Ising chain, with J₁, J₂, J₄, K, L and h

An infinite chain has spins σ = ±1. The energy is the sum over i of w = J₁σᵢ₋₁σᵢ + J₂σᵢ₋₂σᵢ + J₄σᵢ₋₄σᵢ + Kσᵢ₋₂σᵢ₋₁σᵢ + Lσᵢ₋₄σᵢ₋₃σᵢ₋₁σᵢ − hσᵢ. Bound the least energy per site, E₀, over all sequences, for (J₁, J₂, J₄, K, L, h) = (−1, 1, 1, 2, 1, 5) and (4, 4, −3, −1, 2, 7).

A sequence is a walk v → v′ on 16 states, the last four symbols, and w(x) is the cost of appending x. For any function u, u(v′) − u(v) telescopes, so E₀ ≥ min [w + u(v′) − u(v)] over all steps. Any cycle's mean cost is an upper bound, and the best u reaches the minimum mean cycle.

For (−1, 1, 1, 2, 1, 5), no step is cheaper than appending + to −+−+, so E₀ ≥ −1 − 1 − 1 − 2 − 1 − 5 = −11.

v | w(+) | w(−)
++++ | −1 | 1
+++− | −5 | 5
++−+ | −7 | 7
++−− | −3 | 3
+−++ | −3 | 3
+−+− | −3 | 3
+−−+ | −9 | 9
+−−− | −1 | 1
−+++ | −5 | 5
−++− | −5 | 5
−+−+ | −11 | 11
−+−− | −3 | 3
−−++ | −3 | 3
−−+− | −7 | 7
−−−+ | −9 | 9
−−−− | −5 | 5

Write the state as abde. A linear program finds the best polynomial u of each degree.
Karp's algorithm finds the cycle (++++−), which gives E₀ ≤ −19/5. Gaps are relative to the full range of the energy per site, from the minimum to the maximum mean cycle, 44/5.
Degree 1, 4 coefficients: u = a + b + 3d + 3e gives E₀ ≥ −5, a gap of 14%.
Degree 2, 10 coefficients: u = (15a + 18b + 32d + 35e − 7ad − 2ae − 7bd − 9be)/10 gives E₀ ≥ −19/5. Then no excess Δ = w + u(v′) − u(v) + 19/5 is negative:

v | u | Δ(+) | Δ(−)
++++ | 15/2 | 14/5 | 0
+++− | 27/10 | 0 | 26/5
++−+ | 39/10 | 0 | 28/5
++−− | −9/10 | 12/5 | 0
+−++ | 71/10 | 0 | 2/5
+−+− | −13/10 | 2 | 12/5
+−−+ | 7/10 | 0 | 44/5
+−−− | −77/10 | 36/5 | 0
−+++ | 63/10 | 0 | 26/5
−++− | 7/10 | 2 | 36/5
−+−+ | −1/10 | 0 | 68/5
−+−− | −57/10 | 36/5 | 24/5
−−++ | 59/10 | 6/5 | 8/5
−−+− | −33/10 | 0 | 42/5
−−−+ | −33/10 | 4 | 64/5
−−−− | −25/2 | 8 | 44/5

Δ vanishes along +++− → ++−+ → +−++ → −+++ → ++++ → +++−, which repeats (++++−), so E₀ = (J₁ + J₂ + J₄ − K − 3L − 3h)/5 = −19/5. No other cycle ties. A cheapest fault, …(++++−) ++−++++− (++++−)…, pays 2/5 on +−++ → −++− and 2 on −++− → ++−+, or 12/5 in all. Now vary h ≥ 0 alone. As E₀ is concave, certificates at the crossings and limits (not shown) prove the whole table.

a ground state | E₀ | range
(++−−−−) | (h − 6)/3 | 0 ≤ h ≤ 1
(++−) | (−4 − h)/3 | 1 ≤ h ≤ 2
(++++−) | (−4 − 3h)/5 | 2 ≤ h ≤ 12
(+) | 4 − h | h ≥ 12

For (4, 4, −3, −1, 2, 7), no step is cheaper than appending + to ++−−, so E₀ ≥ −4 − 4 − 3 − 1 − 2 − 7 = −21.

v | w(+) | w(−)
++++ | −1 | 1
+++− | −11 | 11
++−+ | −7 | 7
++−− | −21 | 21
+−++ | −5 | 5
+−+− | −7 | 7
+−−+ | −11 | 11
+−−− | −17 | 17
−+++ | 1 | −1
−++− | −1 | 1
−+−+ | −5 | 5
−+−− | −11 | 11
−−++ | 5 | −5
−−+− | −5 | 5
−−−+ | −1 | 1
−−−− | −15 | 15

Karp's algorithm finds the cycle (++−−), which gives E₀ ≤ −9. Gaps are relative to the full range, 24.
Degree 1, 4 coefficients: u = 4e gives E₀ ≥ −13, a gap of 17%.
Degree 2, 10 coefficients: u = 3d + 4e − ab + ad + ae gives E₀ ≥ −9. Then no excess Δ = w + u(v′) − u(v) + 9 is negative:

v | u | Δ(+) | Δ(−)
++++ | 8 | 8 | 0
+++− | −2 | 0 | 12
++−+ | 0 | 12 | 16
++−− | −10 | 0 | 32
+−++ | 10 | 0 | 4
+−+− | 0 | 4 | 12
+−−+ | 2 | 0 | 16
+−−− | −8 | 0 | 28
−+++ | 6 | 12 | 0
−++− | 0 | 8 | 0
−+−+ | 2 | 12 | 12
−+−− | −4 | 4 | 16
−−++ | 4 | 16 | 0
−−+− | −2 | 8 | 12
−−−+ | 0 | 12 | 8
−−−− | −6 | 0 | 24

Δ vanishes along ++−− → +−−+ → −−++ → −++− → ++−−, which repeats (++−−), so E₀ = J₄ − J₂ − L = −9. No other cycle ties. A cheapest fault, …(++−−) ++−++−− (++−−)…, pays 8 on −++− → ++−+, 12 on ++−+ → +−++ and 4 on +−++ → −++−, or 24 in all. Now vary h ≥ 0 alone.

a ground state | E₀ | range
(++−−) | −9 | 0 ≤ h ≤ 13
(+++−) | (−5 − h)/2 | 13 ≤ h ≤ 17
(+) | 6 − h | h ≥ 17